Twelve spin-½ electrons on Haldane's sphere at 2l = 9 with V₀ and V₁ repulsion, total spin 1

N = 12 spin-½ electrons share the 10 orbitals of one Landau level on a sphere, a finite shell with l = 9/2. That is one flux quantum above the value 2l = (3/4) N − 1 of the singlet ν = 4/3 state. With n_m the number of pairs of angular momentum 2l − m (spin triplets for odd m, singlets otherwise), and Haldane's pseudopotentials V_m as coefficients,
H = n₀ + 0.1 n₁.
Bound the lowest energy E with total spin S = 1.

After allowing for any numerical error, bounds are rounded outwards (lower ones down, upper ones up), and the certificate's constant down. Gaps come from the printed numbers.

The 10 numbers n_m ≥ 0 sum to 66, of which S(S + 1)/2 + 3N(N − 2)/8 = 46 are triplets. Spread evenly over the pair states they give 8.647, the mean energy of all 20,790 states with S = S_z = 1. The best S = 1 vector in 1,810 occupation states (0.3 s) gives E ≤ 5.647. Gaps to the upper bound are given as shares of the 3.000 gained below that mean.

Minimizing ⟨H⟩ over mean n_m, under conditions that every state obeys, bounds E from below. The rank-k density multipole has the square G_k = 12 + 2 Σ R_k(m) n_m ≥ 0, where the 6j symbol in R_k(m) = 10(−1)^m{9/2 9/2 9−m; 9/2 9/2 k} makes it a polynomial in x = (9 − m)(10 − m)/49.5 − 1: R₁ = x, R₂ = (99 x² + 2 x − 33)/64. The spin density gives G′_k = 36 + 2 (Σ_triplet − 3 Σ_singlet) R_k n_m ≥ 0. The eight holes form h_m = n_m − (1/5) w_m ≥ 0 pairs in a channel of w_m states, so n₀ ≥ 19/5, n₁ ≥ 51/5, n₂ ≥ 3 and so on.
The G_k with k ≤ 1 leave the bound at the trivial 0.
With G₁ and G₂ alone, the minimum 1.694 has n₁ ≈ 16.94, n₂ = 20, n₃ ≈ 15.01 and n₉ ≈ 14.05, where R₂ ≈ −0.182, −0.485, −0.485, 1.000 and G₁ = G₂ = 0.
With G₁, …, G₃ alone, the minimum 2.679 has n₁ ≈ 26.80, n₂ ≈ 8.78, n₄ ≈ 1.69, n₅ ≈ 19.20 and n₆ ≈ 9.53, where R₃ ≈ −0.490, −0.261, 0.451, 0.404, 0.092 and G₁ = G₂ = G₃ = 0.
With G₁, …, G₄ alone, the minimum 3.983 has n₀ ≈ 1.37, n₁ ≈ 26.09, n₃ ≈ 6.16, n₄ ≈ 18.63, n₅ ≈ 7.53 and n₉ ≈ 6.23, where R₄ ≈ 0.126, −0.434, 0.382, −0.020, −0.408, 1.000 and G₁ = G₂ = G₃ = G₄ = 0.
With G₁, …, G₅ alone, the minimum 4.479 has n₀ ≈ 2.15, n₁ ≈ 23.30, n₃ ≈ 16.90, n₄ ≈ 8.49, n₆ ≈ 8.13, n₇ ≈ 5.80 and n₈ ≈ 1.24, where R₅ ≈ 0.042, −0.238, −0.121, −0.395, 0.451, 0.288, −0.394 and G₁ = G₂ = G₃ = G₄ = G₅ = 0.
Each row gives the bound, and the multipole that its minimum violates most (relative to its constant term), both from unrounded n_m.
conditions | E ≥ | gap | worst multipole | time
G_k, k ≤ 1 | 0.000 | 188% | G₂ = −51 | <1 ms
G_k, k ≤ 2 | 1.694 | 132% | G₃ = −38 | <1 ms
G_k, k ≤ 3 | 2.679 | 99% | G₄ = −30 | <1 ms
G_k, k ≤ 4 | 3.983 | 55% | G₅ = −29 | 1 ms
G_k, k ≤ 5 | 4.479 | 39% | G₆ = −13 | 2 ms
G_k, k ≤ 6 | 4.521 | 38% | G′₃ = −16 | 2 ms
G_k, k ≤ 8 | 4.521 | 38% | G′₃ = −16 | 3 ms
G_k, k ≤ 9 | 4.521 | 38% | G′₃ = −16 | 3 ms
all G_k, G′_k | 4.521 | 38% | all ≥ 0 | 4 ms
+ holes | 5.378 | 9.0% | all ≥ 0 | 7 ms

A rounded certificate for the full linear program subtracts
0.0788 G₁ + 0.0588 G₂ + 0.0221 G₃ + 0.0056 G′₅ + 0.7325 h₀ + 0.0269 h₆ + 0.0054 h₈ + 0.0214 h₉ + 0.0114 (triplets − 46)
from H, leaving the constant 1.24364 and pair energies ≥ 0.06258. So E ≥ 66·0.06258 + 1.24364 ≥ 5.373. The best trial state's excess of 0.274 over that sits, by unrounded values, in G′₅ (28%), G₂ (23%), G₃ (19%), h₆ (15%), G₁ (7%) and h₉ (4%), with the other 4% in smaller terms. The unrounded certificate, which isn't printed, proves the stronger 5.378.

For cubic O, O†O + OO† has no three-body part, so it constrains the n_m too. Its positivity for O = a†a†a† (T1: 22 blocks up to 3×3, 40 ms) gives 5.499 (gap 4.9%). Adding O = a†a†a (T2: 27 blocks up to 10×10, 90 ms) gives 5.553 (gap 3.1%). In all, 5.553 ≤ E ≤ 5.647, with the lower bound from the run with T2, whose own certificate isn't printed.

The mean n_m at each optimum, and the structure factor from all the unrounded n_m (uncertified):
m | x | spread evenly | linear program | + T1, T2 | best trial
0 | 0.82 | 6.91 | 3.80 | 3.80 | 3.80
1 | 0.45 | 17.38 | 15.78 | 17.54 | 18.41
2 | 0.13 | 5.45 | 11.94 | 8.11 | 6.82
3 | −0.15 | 13.29 | 11.52 | 12.55 | 12.38
4 | −0.39 | 4.00 | 2.26 | 4.56 | 5.34
5 | −0.60 | 9.20 | 10.35 | 9.01 | 8.85
6 | −0.76 | 2.55 | 1.40 | 2.56 | 2.95
7 | −0.88 | 5.11 | 7.75 | 5.74 | 5.27
8 | −0.96 | 1.09 | 0.60 | 0.97 | 1.09
9 | −1.00 | 1.02 | 0.60 | 1.16 | 1.09
G_k/12 for k = 1, …, 9, linear program: 0, 0, 0, 0.56, 1.26, 0.68, 0.80, 0.14, 0.13.
+ T1, T2: 0.00, 0.06, 0.13, 0.46, 0.61, 0.59, 0.61, 0.52, 0.37.
Best trial: 0.02, 0.09, 0.19, 0.31, 0.44, 0.55, 0.61, 0.59, 0.46.

The same conditions, spin by spin:
S | E ≥ | E ≤
0 | 5.551 | 5.623
1 | 5.553 | 5.647
2 | 5.559 | 5.676
3 | 5.596 | 5.756
4 | 5.713 | 5.841
The ground state must have S ≤ 3. A Zeeman term −B S_z forces S = 4 when B > 0.245, and can't when 0 ≤ B < 0.022.